Lehmann's bounds on two ¹A₁ levels of two electrons on charges 1, 1/2 and 1/2 (equilateral triangle, R = 4 bohr)

Two electrons move in the continuum around fixed point charges: X(1), X(2) and X(3) form an equilateral triangle of side R, where R = 4. In atomic units Ĥ = h₁ + h₂ + 1/r₁₂, with h = −∇²/2 − 1/r_X(1) − (1/2)/r_X(2) − (1/2)/r_X(3). Energies omit the Coulomb energy among the centres, (1/4)/4 + 2·(1/2)/4 = 0.3125. The point group is C2v, with X(1) at (0, 0, 1.73), X(2) at (0, 2.00, −1.73) and X(3) at (0, −2.00, −1.73). In the sector ¹A₁ (totally symmetric), the levels are E₀ ≤ E₁ ≤ …, with each multiplet counted once. Enclose the lowest few together.

Energy bounds are rounded outwards (lower ones and ρ down, upper ones up), and certified gaps are rounded up. The height above E₀ and its percentage come from the printed bounds.

The states of h below −0.099 are counted by the eigenvalues above 1 of its Birman–Schwinger kernel. Expanding that in 1518 Sturmians, with a bound on the rest, shows that eigenvalue number 30 is at most 0.963, so there are only 29: 12×a₁ + 7×b₂ + 7×b₁ + 3×a₂. Gaussian orbitals |i⟩ approximate those, and 4×a₁ + b₂ + 2×b₁ + a₂ more allow for correlation. Bounds on their residuals prove h ≥ Σ eᵢ|i⟩⟨i| − 0.099(1 − P), where P projects on all 37. These are the main ones used below, with their radius about the centre of charge, their mean inverse distance from each kind of centre (which shows where they sit) and their e:

orbital | √⟨r²⟩ | ⟨1/r_X(1)⟩ | ⟨1/r_X(2)⟩ | e
1a₁ | 2.30 | 0.96 | 0.27 | −0.7589
2a₁ | 3.21 | 0.36 | 0.44 | −0.4901
3a₁ | 5.6 | 0.29 | 0.18 | −0.2813
4a₁ | 5.6 | 0.24 | 0.24 | −0.2376
5a₁ | 7.1 | 0.19 | 0.18 | −0.2069
6a₁ | 6.2 | 0.19 | 0.20 | −0.2053

Without repulsion a configuration has its bare energy, the sum of its e. A state with an electron outside P is only known to lie above −0.7589 − 0.099 = −0.8579, a ceiling on every bound from these orbitals. Bazley's projection restores part of the repulsion: by Cauchy–Schwarz, 1/r₁₂ is at least the operator that is (Q r₁₂ Q)⁻¹ on a set Q of configurations and 0 elsewhere, so that replacement lowers every level.

Alone in Q, a configuration is lifted by 1/⟨r₁₂⟩, which is less than its true ⟨1/r₁₂⟩, while the others stay at their bare energies. The lowest few are:

sector | configuration | bare | ⟨r₁₂⟩ | bare + 1/⟨r₁₂⟩ | ⟨1/r₁₂⟩
¹A₁ | (1a₁)² | −0.7589 − 0.7589 = −1.5178 | 2.288 | −1.08 | 0.601
¹A₁ | 1a₁ 2a₁ | −0.7589 − 0.4901 = −1.2490 | 3.789 | −0.99 | 0.365
¹A₁ | 1a₁ 3a₁ | −0.7589 − 0.2813 = −1.0402 | 4.995 | −0.84 | 0.279
¹A₁ | 1a₁ 4a₁ | −0.7589 − 0.2376 = −0.9965 | 6.015 | −0.83 | 0.234
¹A₁ | (2a₁)² | −0.4901 − 0.4901 = −0.9802 | 3.813 | −0.72 | 0.349
¹A₁ | 1a₁ 5a₁ | −0.7589 − 0.2069 = −0.9658 | 6.938 | −0.82 | 0.185
¹A₁ | 1a₁ 6a₁ | −0.7589 − 0.2053 = −0.9642 | 6.251 | −0.80 | 0.191

That projection supplies a ρ ≤ Eₙ. Take the lowest n Ritz functions ψ of K correlated Gaussians, with upper bounds λ and residuals r = (Ĥ − λ)ψ. If their matrix of (Ĥ − x)(Ĥ − ρ) has k negative eigenvalues, then at least k levels lie between x and ρ, so Eₙ₋ₖ > x. That is Lehmann's bound. Even with half its kinetic energy, h is certified to stay above −1.34. So with T the electrons' kinetic energy and any s > 0, Ĥ + c ≥ (T + s)/2 for c = 2.68 + s/2. Dividing the product by Ĥ + c gives a weighted bound, in which (ρ + c)μ takes the place of ‖r‖² when x is near λ, for a certified μ ≥ 2⟨r|(T + s)⁻¹|r⟩. For comparison, "one by one" estimates the gap from applying that to single functions from the top down, each taking as its ρ the better of the result for the level above and Bazley's bound on it.

¹A₁ has 16·17/2 (a₁⊗a₁) + 8·9/2 (b₂⊗b₂) + 9·10/2 (b₁⊗b₁) + 4·5/2 (a₂⊗a₂) = 227 configurations. With Q made from the lowest orbitals:

orbitals | size of Q | E₀ ≥ | E₁ ≥ | E₂ ≥
1 | 1 | −1.2490 | −1.0808 | −1.0402
2 | 3 | −1.1017 | −1.0402 | −0.9965
3 | 4 | −1.1005 | −1.0402 | −0.9965
4 | 5 | −1.0996 | −1.0402 | −0.9965
6 | 10 | −1.0968 | −0.9965 | −0.9658
9 | 21 | −1.0963 | −0.9642 | −0.9372
13 | 34 | −1.0957 | −0.9370 | −0.9078
29 | 140 | −1.0944 | −0.9360 | ceiling
33 | 183 | −1.0897 | −0.9322 | ceiling
37 | 227 | −1.0869 | −0.9280 | ceiling

Take n = 2, ρ = −0.858, s = 1 and c = 3.18. In brackets is each Ritz value's gap to its weighted lower bound, with both rounded outwards:

K | λ₀ | λ₁ | seconds
8 | −1.066 (0.481) | −0.903 (0.342) | 0.6
16 | −1.075 (0.126) | −0.911 (0.213) | 1.2
32 | −1.0772 (0.0130) | −0.915 (0.055) | 2.7
64 | −1.0776 (0.0019) | −0.9164 (0.0088) | 7.1
128 | −1.07776 (0.00025) | −0.9165 (0.0013) | 21
256 | −1.077773 (0.000029) | −0.91659 (0.00017) | 79

At K = 256, the certified gaps compare with the estimates from the matrix's diagonal alone:

level | ‖r‖²/(ρ − λ) | unweighted gap | μ(ρ + c)/(ρ − λ) | weighted gap | one by one
E₀ | 0.00720/0.219773 ≈ 0.033 | 0.033 | 2.62×10⁻⁶·2.322/0.219773 ≈ 2.8×10⁻⁵ | 0.000029 | 3.7×10⁻⁵
E₁ | 0.00772/0.05859 ≈ 0.13 | 0.14 | 3.96×10⁻⁶·2.322/0.05859 ≈ 0.00016 | 0.00017 | 0.00016

level | leading configurations (uncertified) | best enclosure | height above E₀
E₀ | (1a₁)² 59%, 1a₁ 2a₁ 32% | [−1.077802, −1.077773] | —
E₁ | 1a₁ 2a₁ 42%, 1a₁ 4a₁ 23% | [−0.91676, −0.91659] | [0.161013, 0.161212] (±0.062%)